Chiral two-photon Rabi model with a Stark term: fourth level of a sector

A doublet (σz = ±1, σ₊ = σ₋† = |↑⟩⟨↓|) couples to untruncated oscillators a and b. In units of a's quantum,
H = a†a + b†b + 0.1σz − 0.1σz a†a + 0.3(a²σ₊ + a†²σ₋) + 0.3(b†²σ₊ + b²σ₋).
Enclose the fourth-lowest eigenvalue E among the states that H connects to |0,0,↑⟩ (no quanta in a, none in b).

Bounds are rounded outwards (lower ones down, upper ones up). Gaps come from the printed numbers.

b²σ₋ annihilates |0,0,↑⟩, and a†²σ₋ and b†²σ₊ alternately generate |0,0,↑⟩, |2,0,↓⟩, |2,2,↑⟩, |4,2,↓⟩, |4,4,↑⟩, …. In this chain d(n) = ⟨n|H|n⟩ and β(n) = ⟨n−1|H|n⟩², counting sites from 0.
|2j,2j,↑⟩: d(2j) = 2j + 2j + 0.1 − 0.1(2j) = 3.8j + 0.1, β(2j) = 0.09(2j)(2j−1).
|2j+2,2j,↓⟩: d(2j+1) = (2j+2) + 2j − 0.1 + 0.1(2j+2) = 4.2j + 2.1, β(2j+1) = 0.09(2j+2)(2j+1).
Thus d = 0.1, 2.1, 3.9, 6.3, 7.7, 10.5, 11.5, 14.7, … and β = 0, 0.18, 0.18, 1.08, 1.08, 2.7, 2.7, 5.04, ….

For any weight q > 0, a link can lower the energy by at most qψ(n)² + (β/q)ψ(n−1)², by a completed square. So H ≥ diag R, with R(n) = d(n) − q(n) − β(n+1)/q(n+1) and q(0) = 0. For the tail, q(2j) = 0.625(2j) and q(2j+1) = 0.625(2j+2) give
R(2j) = 3.8j + 0.1 − 0.625(2j) − 0.144(2j+1) = 2.262j − 0.044,
R(2j+1) = 4.2j + 2.1 − 0.625(2j+2) − 0.144(2j+1) = 2.662j + 0.706.
Beyond site 8, R(n) ≥ R(10) = 11.266 ≥ x = 5.899, so there the pivots of H − x, eliminated inwards by p(n) = d(n) − x − β(n+1)/p(n+1), are at least q(n). From q(9) = 6.25, rounding down:
p(8): 9.401 − 8.1/6.25 → 8.105
p(7): 8.801 − 5.04/8.105 → 8.179
p(6): 5.601 − 5.04/8.179 → 4.984
p(5): 4.601 − 2.7/4.984 → 4.059
p(4): 1.801 − 2.7/4.059 → 1.135
p(3): 0.401 − 1.08/1.135 → −0.551
p(2): −1.999 + 1.08/0.551 → −0.039
p(1): −3.799 + 0.18/0.039 → 0.816
p(0): −5.799 − 0.18/0.816 → −6.02
With three negative pivots, Sylvester's law of inertia allows at most three levels below x, so E ≥ 5.899.

Cutting the chain after site 8 can only raise each level (Ritz). At x = 5.901, rounding up:
p(8): 9.399 → 9.399
p(7): 8.799 − 5.04/9.399 → 8.263
p(6): 5.599 − 5.04/8.263 → 4.99
p(5): 4.599 − 2.7/4.99 → 4.058
p(4): 1.799 − 2.7/4.058 → 1.134
p(3): 0.399 − 1.08/1.134 → −0.553
p(2): −2.001 + 1.08/0.553 → −0.048
p(1): −3.801 + 0.18/0.048 → −0.051
p(0): −5.801 + 0.18/0.051 → −2.271
Four are negative, so E < 5.901.

Likewise, with more digits and enough sites to converge, for levels 1 to 5:
level | uncoupled | lower | upper
1 | 0.1 | 0.0117 | 0.0118
2 | 2.1 | 2.0754 | 2.0755
3 | 3.9 | 3.5810 | 3.5811
4 | 6.3 | 5.9006 | 5.9007
5 | 7.7 | 7.5492 | 7.5493
Levels 2 and 3 stay at least 1.50 apart.

Levels 3 to 5 have the mean spacing D ≈ 1.98. Each row is a separate certificate, whose pivots keep more digits than the worked ones.
last site kept | lower (pivots) | upper (chain cut there) | gap/D | time
3 | 4.48 (tail) | 6.70 | 1.1 | 4 ms
4 | 5.87 | 6.12 | 0.13 | 5 ms
6 | 5.8977 | 5.9042 | 0.0033 | 4 ms
7 | 5.90041 | 5.90090 | 2.5e-4 | 3 ms
9 | 5.9006375 | 5.9006398 | 1.2e-6 | 3 ms
11 | 5.9006387379 | 5.9006387442 | 3.2e-9 | 3 ms
(tail): set by the least R further out.

The uncertified eigenvector's largest weights are 44% on |4,2,↓⟩, 37% on |4,4,↑⟩ and 12% on |2,2,↑⟩, with ⟨a†a⟩ ≈ 3.88, ⟨b†b⟩ ≈ 2.88 and ⟨σz⟩ ≈ −0.002.